Whole electrons as constraints: SbO⁺ as its bond stretches, (8e, 7o)

The bond length is set to r = 1.78, 2.6, 3 and 3.6 Å. At each point H is the Coulomb Hamiltonian of 8 electrons in the 7 active orbitals of a ¹A₁ CASSCF/def2-SVP (core potential on Sb) solution, with 11 inner orbitals (6 a₁, 1 a₂, 2 b₁, 2 b₂) kept full. This finite model is defined by its integrals in double precision, and its lower bounds say nothing about the continuum.

The active orbitals are rotated to diagonalize their Löwdin population on one side of the bond, A (Sb), assigned to A if that exceeds ½, and made natural within each side. At 3.6 Å, A has orbitals 1, 2, 3 and 4 of these (C2v labels):
1 (a₁): Sb 5sσ
2 (b₁): Sb 5pπ
3 (b₂): Sb 5pπ
4 (a₁): Sb 5pσ
5 (a₁): O 2pσ
6 (b₁): O 2pπ
7 (b₂): O 2pπ

E(r) is H's lowest singlet eigenvalue, in millihartree (mEh) from −313.849 hartree, and the stretching energy is E(3.6 Å) − E(1.78 Å). Do the density-matrix lower bounds share out fractions of an electron, and what does it buy to forbid that?

Energy bounds are rounded outwards (lower ones down, upper ones up). The gaps and percentages that follow come from the printed numbers.

⟨H⟩ is linear in the one- and two-electron density matrices (the moments), so its minimum under conditions that every state obeys is a lower bound, here certified in interval arithmetic. The minimizing moments are called the optimum. With annihilators a, occupations n = a†a and their total N, ⟨B†B⟩ ≥ 0 for any linear combination B of monomials aa (D), a†a† (Q) or a†a (G). For aaa (T1) or a†aa (T2), the three-electron terms cancel in ⟨B†B + BB†⟩ ≥ 0. The moments are spin-invariant, and obey the sum rules ⟨X(N − 8)⟩ = ⟨XS_z⟩ = 0 for X = 1 or a†a.

A count K, meaning a sum of occupations with integer coefficients, has integer eigenvalues, so ⟨(K − j)(K − j − 1)⟩ ≥ 0 for every whole j. This cut is linear in the moments. It says that if ⟨K⟩ has the fractional part f, then K's variance is at least f(1 − f), where G only asks for 0.

Full CI gives a numerically exact trial state Ψ, and a stretching energy of 161.471 mEh. Each lower bound below is followed by its gap to the trial energy, as a share of that. N_A counts the active electrons on A, and is listed by its mean and variance (rounded and uncertified). A ! marks a variance that no state could have.
r | E ≤ | N_A in Ψ | E ≥ by DQG | its N_A | E ≥ by DQG+T1+T2 | its N_A
1.78 Å | −0.194 | 3.896, 0.606 | −10.13 (6.2%) | 3.905, 0.566 | −1.723 (0.95%) | 3.899, 0.596
2.6 Å | 121.54 | 4.021, 0.227 | 95.7 (16%) | 4.053, 0.185 | 113.20 (5.2%) | 4.053, 0.213
3 Å | 150.64 | 4.048, 0.081 | 133.29 (11%) | 4.115, 0.094 ! | 145.40 (3.2%) | 4.114, 0.081 !
3.6 Å | 161.277 | 4.010, 0.011 | 157.99 (2.0%) | 4.040, 0.014 ! | 161.198 (0.049%) | 4.012, 0.011
So at 3.6 Å, DQG shares the charge between the sides as no state or mixture of states could.

At 3.6 Å, Ψ has the leading weights |2110211⟩ 0.975, |0112211⟩ 0.014, |2111111⟩ 0.010, |2011121⟩ 0.00034 (digits are occupations), and the mean occupations 1.97, 1.00, 1.00, 0.04, 1.99, 1.00, 1.00. The DQG optimum has 1.96, 1.01, 1.01, 0.06, 1.94, 1.01, 1.01. A search over coefficients 0 and ±1 now adds, at first one at a time, cuts that are violated by over 0.001 (n with no arrow counts both spins). Each line describes the optimum under the cuts above it, only the first few are shown, and a sum marked ≈ was taken before rounding. From DQG, each line's cut is the best of up to six tried, except an opening one for N_A.

From DQG, where E ≥ 157.99:
K = N_A = n₁ + n₂ + n₃ + n₄ has the mean 1.962 + 1.008 + 1.009 + 0.061 ≈ 4.040 and, from its terms' variances and covariances, the variance 0.074 + 0.011 + 0.011 + 0.097 + 2(−0.002 − 0.002 − 0.072 − 0.005 − 0.004 − 0.004) ≈ 0.014, below 0.040×0.960 = 0.038 (in Ψ, 4.010 and 0.011). Imposing ⟨(K − 4)(K − 5)⟩ ≥ 0 gives E ≥ 158.66, with 20% of the gap closed.
K = n₁↑ + n₆↑ − n₁↓ has the mean 0.503 and the variance 0.239, below 0.503×0.497 = 0.250 (in Ψ, 0.500 and 0.250). Imposing ⟨K(K − 1)⟩ ≥ 0 gives E ≥ 158.76, with 23% of the gap closed so far.
K = n₁↑ + n₇↑ − n₁↓ has the mean 0.503 and the variance 0.228, below 0.503×0.497 = 0.250 (in Ψ, 0.500 and 0.250). Imposing ⟨K(K − 1)⟩ ≥ 0 gives E ≥ 160.002, with 61% of the gap closed so far.
K = n₁↑ + n₅↑ − n₁↓ has the mean 0.9850 and the variance 0.0125, below 0.9850×0.0150 = 0.0148 (in Ψ, 0.9944 and 0.0056). Imposing ⟨K(K − 1)⟩ ≥ 0 gives E ≥ 160.119, with 65% of the gap closed so far.

At 2.6 Å, the orbitals are 1 [Sb 5sσ, a₁], 2 [Sb 5pπ, b₁], 3 [Sb 5pπ, b₂], 4 [Sb 5pσ, a₁], 5 [O 2pσ, a₁], 6 [O 2pπ, b₁] and 7 [O 2pπ, b₂], with the first 4 on A. Ψ has the leading weights |2110211⟩ 0.390, |2011121⟩ 0.182, |2101112⟩ 0.182, |2111111⟩ 0.098, and the mean occupations 1.98, 0.75, 0.75, 0.54, 1.48, 1.25, 1.25. The DQG optimum has 1.96, 0.75, 0.75, 0.58, 1.43, 1.26, 1.26.

From DQG, where E ≥ 95.7:
K = n₆ + n₇ has the mean 1.257 + 1.257 ≈ 2.514 and, from its terms' variances and covariances, the variance 0.199 + 0.199 + 2(−0.096) ≈ 0.206, below 0.514×0.486 = 0.250 (in Ψ, 2.504 and 0.293). Imposing ⟨(K − 2)(K − 3)⟩ ≥ 0 gives E ≥ 96.1, with 1.5% of the gap closed.
K = n₁↑ + n₆↑ − n₁↓ has the mean 0.6284 and the variance 0.2277, below 0.6284×0.3716 = 0.2335 (in Ψ, 0.6260 and 0.2368). Imposing ⟨K(K − 1)⟩ ≥ 0 gives E ≥ 96.2, with 1.9% of the gap closed so far.
K = n₁↑ + n₇↑ − n₁↓ has the mean 0.6286 and the variance 0.2236, below 0.6286×0.3714 = 0.2335 (in Ψ, 0.6260 and 0.2368). Imposing ⟨K(K − 1)⟩ ≥ 0 gives E ≥ 96.4, with 2.7% of the gap closed so far.

The lower bounds after up to 27 such cuts each (at most 12 a round), with the share of each gap that the cut for N_A alone closes, and that all of them close (– if the search found none violated by over 0.001 at the start, or there was no gap):
r | DQG and cuts | N_A alone | all cuts | DQG+T1+T2 and cuts | N_A alone | all cuts
1.78 Å | −10.07 (6.1%) | – | 0.6% | −1.723 (0.95%) | – | –
2.6 Å | 96.5 (16%) | – | 3.1% | 113.20 (5.2%) | – | –
3 Å | 134.77 (9.8%) | 0.2% (E ≥ 133.32) | 8.5% | 145.54 (3.2%) | 2.7% (E ≥ 145.54) | 2.7%
3.6 Å | 160.125 (0.71%) | 20% (E ≥ 158.66) | 65% | 161.198 (0.049%) | – | –

At 3.6 Å, DQG with cuts (8.0 s, the whole search included) is still looser than DQG+T1+T2 without (1.8 s). In this orbital space the stretching energy is at least 157.99 − (−0.194) = 158.184 mEh by DQG, and at least 161.198 − (−0.194) = 161.392 by DQG+T1+T2.